Ground state of 25 particles with the Coulomb repulsion 1/r on a prolate spheroid

25 identical classical particles lie on the spheroid ρ² + (z/3)² = 1 (ρ is the distance from the z axis). Each of the 300 pairs adds v = 1/r, with r the straight-line distance. Enclose the lowest energy E₀ over all configurations.

Bounds are rounded outwards (lower ones down, upper ones up). Gaps come from the printed bounds.

The tangent in r² at r = 4.33 gives v ≥ 0.34642 − 0.006159r² (rounded outwards). All points lie in a ball of squared radius 9, so Σ_pairs r² ≤ 5625, and E₀ ≥ 69.2. A regular 25-gon at ρ = 1 has the distances 0.251, 0.497, 0.736, 0.964, 1.176, 1.369, 1.541, 1.689, 1.81, 1.902, 1.965, 1.996. Unrounded, they give v = 3.99, 2.01, 1.36, 1.04, 0.851, 0.730, 0.649, 0.592, 0.553, 0.526, 0.509, 0.501, so E₀ ≤ 333.

The best of 600 numerical descents (point group C2), with its particles grouped by place on the meridian, and with distances and energies from the unrounded positions:
particles | ρ | z | azimuths φ (°) | nearest r | Σv within
1 | 0.053 | 2.996 | 157 | 0.674 | 0
3 | 0.5 to 0.59 | 2.42 to 2.6 | 0 106 236 | 0.67 to 0.8 | 3.174
3 | 0.79 to 0.84 | 1.62 to 1.84 | 37 174 307 | 0.99 to 1.12 | 2.188
2 | 0.92 to 0.93 | 1.11 to 1.19 | 109 244 | 1.11 to 1.16 | 0.585
3 | 0.97 to 1 | 0.3 to 0.73 | 50 180 333 | 1.19 to 1.25 | 1.843
1 | 1 | 0 | 265 | 1.24 | 0
3 | 0.97 to 1 | −0.73 to −0.3 | 120 198 350 | 1.19 to 1.25 | 1.843
2 | 0.92 to 0.93 | −1.19 to −1.11 | 62 286 | 1.11 to 1.16 | 0.585
3 | 0.79 to 0.84 | −1.84 to −1.62 | 134 224 356 | 0.99 to 1.12 | 2.188
3 | 0.5 to 0.59 | −2.6 to −2.42 | 64 170 295 | 0.67 to 0.8 | 3.174
1 | 0.053 | −2.996 | 13 | 0.674 | 0
Pairs between rows add 133.553. The total, verified and rounded up, gives E₀ ≤ 149.14.

Let K(x, x′) = Σ_m K_m(s, s′) cos m(φ − φ′), s being the place on the meridian. If each K_m is a positive semidefinite form in a few functions of s, then Σ_ij K, with i = j included, is a sum of squares. Subtracting it and sharing the one-body terms among the pairs gives E₀ ≥ 300 min [v − 2K(x, x′) + W(x) + W(x′)] with W = −K(x, x)/24. With functions adapted to the trial configuration above, a semidefinite program picks K at sampled positions, and the minimum is then bounded rigorously on small cells that cover all positions. Its dual, the relaxed optimum, is a pair distribution that no configuration need have. The table gives its (uncertified) particle count and mean z in zones cut midway between the rows above. Gaps are relative to 25a|v′(a)| = 22.5, with a = 1.11 the median nearest distance.
functions for m = 0, 1, … | relaxed optimum | lower bound | gap | seconds
6 3 1 | 3.88 at 2.98, 0.53 at 2.47, 3.14 at 1.76, 1.14 at 1.08, 3.69 at 0.63, 0.18 at 0.01, 3.74 at −0.62, 1.25 at −1.09, 3.06 at −1.78, 0.52 at −2.48, 3.87 at −2.98 | 134.9 | 63% | 6.2
9 6 3 1 | 2.21 at 2.96, 1.11 at 2.38, 3.97 at 1.92, 0.98 at 1.03, 4.04 at 0.62, 0.34 at ≈0, 4.01 at −0.61, 1.09 at −1.03, 3.98 at −1.93, 1.03 at −2.37, 2.24 at −2.96 | 145.35 | 17% | 6.8
11 9 7 5 2 | 1.67 at 2.98, 2.71 at 2.34, 2.48 at 1.83, 2.22 at 1.14, 2.73 at 0.54, 1.34 at 0.01, 2.81 at −0.54, 2.19 at −1.15, 2.62 at −1.85, 2.57 at −2.36, 1.66 at −2.98 | 148.24 | 4.0% | 8.2
13 12 12 10 8 5 3 | 1.29 at 3, 2.99 at 2.43, 2.47 at 1.77, 2.37 at 1.18, 2.93 at 0.48, 0.87 at 0.01, 2.97 at −0.48, 2.33 at −1.17, 2.49 at −1.76, 3 at −2.43, 1.29 at −3 | 148.71 | 1.9% | 14
13 12 12 12 11 8 6 3 | 1.29 at 3, 2.95 at 2.43, 2.48 at 1.78, 2.36 at 1.17, 2.72 at 0.52, 1.39 at ≈0, 2.6 at −0.5, 2.5 at −1.16, 2.4 at −1.77, 3.02 at −2.43, 1.29 at −3 | 148.71 | 1.9% | 16

Of the best kernel's gap of 0.43 (with shares from unrounded values), 23% is the trial's Σ_ij K, led by m = 0 (15%). Passing from sampled positions to whole cells loses 23%, and the rest is pairs above the minimum.

The number n of particles with |z| < 3 cos(15π/32) ≈ 0.294 is 1 in the trial and 2.52 in the best kernel's relaxed optimum. Adding up the table's zones by their means would give 1.39, but the cut runs through a zone. Once n is fixed, pairs with two, one or no particles there can have separate minima. For n = 1 a new kernel gives 24 × 0.49576 + 276 × 0.49571 ≥ 148.71. One more kernel is made for n = 0 and one for n = 2 to 25 together (26 s in all), and each n takes the best bound from any kernel, the earlier ones included:
n | E, at least
0 | 148.72
1 to 3 | 148.71
4 to 6 | 148.72
7 to 10 | 148.73
11 to 13 | 148.74
14 to 17 | 148.75
18 to 20 | 148.76
21 to 22 | 148.77
23 to 25 | 148.78
No value of n is ruled out. In all, 148.71 ≤ E₀ ≤ 149.14, a gap of 1.9% against the tangent's 355%.